Temple's inequality for a three-term power-law potential in three dimensions

(a) A particle in three dimensions has H = −∇² + V with V = r − 1/r + 6/r² (ħ²/2m = 1). E₀ is its lowest energy. Enclose E₀ from the mean and variance of H in simple states, with a proved bound on the next level.
(b) As in (a), with V = r − 10/r + 6/r².
(c) As in (a), with V = r − 16/r + 6/r².

Bounds are rounded outwards (lower ones down, upper ones up), ρ is rounded down, and energy variances are rounded up. Gaps and percentages come from the rounded numbers as printed.

(a) The ground state has no node, so work among radial states. Here ∇²ψ = ψ″ + 2ψ′/r, with weight r².

Let E₁ be the next level in this sector. The Kratzer potential V₀ = 6/r² − 12/r has levels eₙ = −36/(n + 3)². Since
  r(V − V₀ − 53/8) = r² − 53r/8 + 11 = (r − 53/16)² + 7/256 ≥ 0
min–max gives E₁ ≥ −9/4 + 53/8 = 35/8.

If E₁ ≥ ρ, then (H − E₀)(H − ρ) ≥ 0, so a state of mean energy η < ρ and variance σ² gives Temple's bounds η − σ²/(ρ − η) ≤ E₀ ≤ η. Take ρ = 35/8.

For ψ = φ = r³ e^(−5r/3), (H + 25/9)ψ = (r + 37/(3r) − 6/r²)φ. Averaging over the normalized φ², ⟨rⁿ⁺¹⟩/⟨rⁿ⟩ = 3(n + 9)/10, so ⟨1/r⁴⟩ = 125/1701, ⟨1/r³⟩ = 125/1134, ⟨1/r²⟩ = 25/126, ⟨1/r⟩ = 5/12, ⟨r⟩ = 27/10 and ⟨r²⟩ = 81/10. Then
  (ψ, (H + 25/9)ψ) = ⟨r + 37/(3r) − 6/r²⟩ = 27/10 + 185/36 − 25/21 = 8377/1260
  ‖(H + 25/9)ψ‖² = ⟨r² + 74/3 − 12/r + 1369/(9r²) − 148/r³ + 36/r⁴⟩ = 81/10 + 74/3 − 5 + 34225/1134 − 9250/567 + 500/189 = 17933/405
so η = −25/9 + 8377/1260 = 4877/1260 and σ² = 17933/405 − (8377/1260)² < 0.0777. Thus E₀ ≥ 4877/1260 − 0.0777/(35/8 − 4877/1260) > 3.716.

So 3.716 ≤ E₀ ≤ 3.871, a gap of 18% of the zero-point energy (0.868). Numerically (uncertified) E₀ ≈ 3.8506. On the same scale the lower bound misses it by 16%, and the upper by 2.4%. With the numerical E₁ ≈ 5.293 for ρ, this state would give about 3.8160 (uncertified).

(b) The Kratzer potential V₀ = 6/r² − 15/r has levels eₙ = −225/(4(n + 3)²). Since
  r(V − V₀ − 40/9) = r² − 40r/9 + 5 = (r − 20/9)² + 5/81 ≥ 0
min–max gives E₁ ≥ −225/64 + 40/9 = 535/576.

Take ρ = 7/8.

For ψ = φ = r² e^(−2r), (H + 4)ψ = (r + 2/r)φ. Averaging over the normalized φ², ⟨rⁿ⁺¹⟩/⟨rⁿ⟩ = (n + 7)/4, so ⟨1/r²⟩ = 8/15, ⟨1/r⟩ = 2/3, ⟨r⟩ = 7/4 and ⟨r²⟩ = 7/2. Then
  (ψ, (H + 4)ψ) = ⟨r + 2/r⟩ = 7/4 + 4/3 = 37/12
  ‖(H + 4)ψ‖² = ⟨r² + 4 + 4/r²⟩ = 7/2 + 4 + 32/15 = 289/30
so η = −4 + 37/12 = −11/12 and σ² = 289/30 − (37/12)² = 91/720. Thus E₀ ≥ −11/12 − (91/720)/(7/8 + 11/12) = −849/860 > −0.9873.

For ψ = (1 + 5r/4)φ with φ = r² e^(−5r/2), (H + 1)ψ = (5r²/4 − 89r/16 + 29/4 − 5/(2r))φ. Averaging over the normalized φ², ⟨rⁿ⁺¹⟩/⟨rⁿ⟩ = (n + 7)/5, so ⟨1/r²⟩ = 5/6, ⟨1/r⟩ = 5/6, ⟨r⟩ = 7/5, ⟨r²⟩ = 56/25, ⟨r³⟩ = 504/125 and ⟨r⁴⟩ = 1008/125. Then
  ‖ψ‖² = ⟨25r²/16 + 5r/2 + 1⟩ = 7/2 + 7/2 + 1 = 8
  (ψ, (H + 1)ψ) = ⟨25r³/16 − 365r²/64 + 7r/2 + 33/8 − 5/(2r)⟩ = 63/10 − 511/40 + 49/10 + 33/8 − 25/12 = 7/15
  ‖(H + 1)ψ‖² = ⟨25r⁴/16 − 445r³/32 + 12561r²/256 − 2781r/32 + 643/8 − 145/(4r) + 25/(4r²)⟩ = 63/5 − 5607/100 + 87927/800 − 19467/160 + 643/8 − 725/24 + 125/24 = 29/200
so η = −1 + (7/15)/8 = −113/120 and σ² = (29/200)/8 − (7/120)² = 53/3600. Thus E₀ ≥ −113/120 − (53/3600)/(7/8 + 113/120) = −4141/4360 > −0.9498.

So −0.9498 ≤ E₀ ≤ −0.9416, a gap of 0.39% of the zero-point energy (2.09). Numerically (uncertified) E₀ ≈ −0.94349. On the same scale the lower bounds −0.9873 and −0.9498 miss it by 2.1% and 0.30%, and the upper bounds −0.9166 and −0.9416 by 1.3% and 0.090%. With the numerical E₁ ≈ 1.613 for ρ, the last state would give about −0.94743 (uncertified).

(c) The Kratzer potential V₀ = 6/r² − 18/r has levels eₙ = −81/(n + 3)². Since
  r(V − V₀ − 14/5) = r² − 14r/5 + 2 = (r − 7/5)² + 1/25 ≥ 0
min–max gives E₁ ≥ −81/16 + 14/5 = −181/80.

Take ρ = −7/3.

For ψ = φ = r² e^(−17r/6), (H + 289/36)ψ = (r + 1/r)φ. Averaging over the normalized φ², ⟨rⁿ⁺¹⟩/⟨rⁿ⟩ = 3(n + 7)/17, so ⟨1/r²⟩ = 289/270, ⟨1/r⟩ = 17/18, ⟨r⟩ = 21/17 and ⟨r²⟩ = 504/289. Then
  (ψ, (H + 289/36)ψ) = ⟨r + 1/r⟩ = 21/17 + 17/18 = 667/306
  ‖(H + 289/36)ψ‖² = ⟨r² + 2 + 1/r²⟩ = 504/289 + 2 + 289/270 = 375661/78030
so η = −289/36 + 667/306 = −1193/204 and σ² = 375661/78030 − (667/306)² < 0.0631. Thus E₀ ≥ −1193/204 − 0.0631/(−7/3 + 1193/204) > −5.8660.

So −5.8660 ≤ E₀ ≤ −5.8480, a gap of 0.44% of the zero-point energy (4.07). Numerically (uncertified) E₀ ≈ −5.85614. On the same scale the lower bound misses it by 0.24%, and the upper by 0.20%. With the numerical E₁ ≈ −1.656 for ρ, this state would give about −5.86309 (uncertified).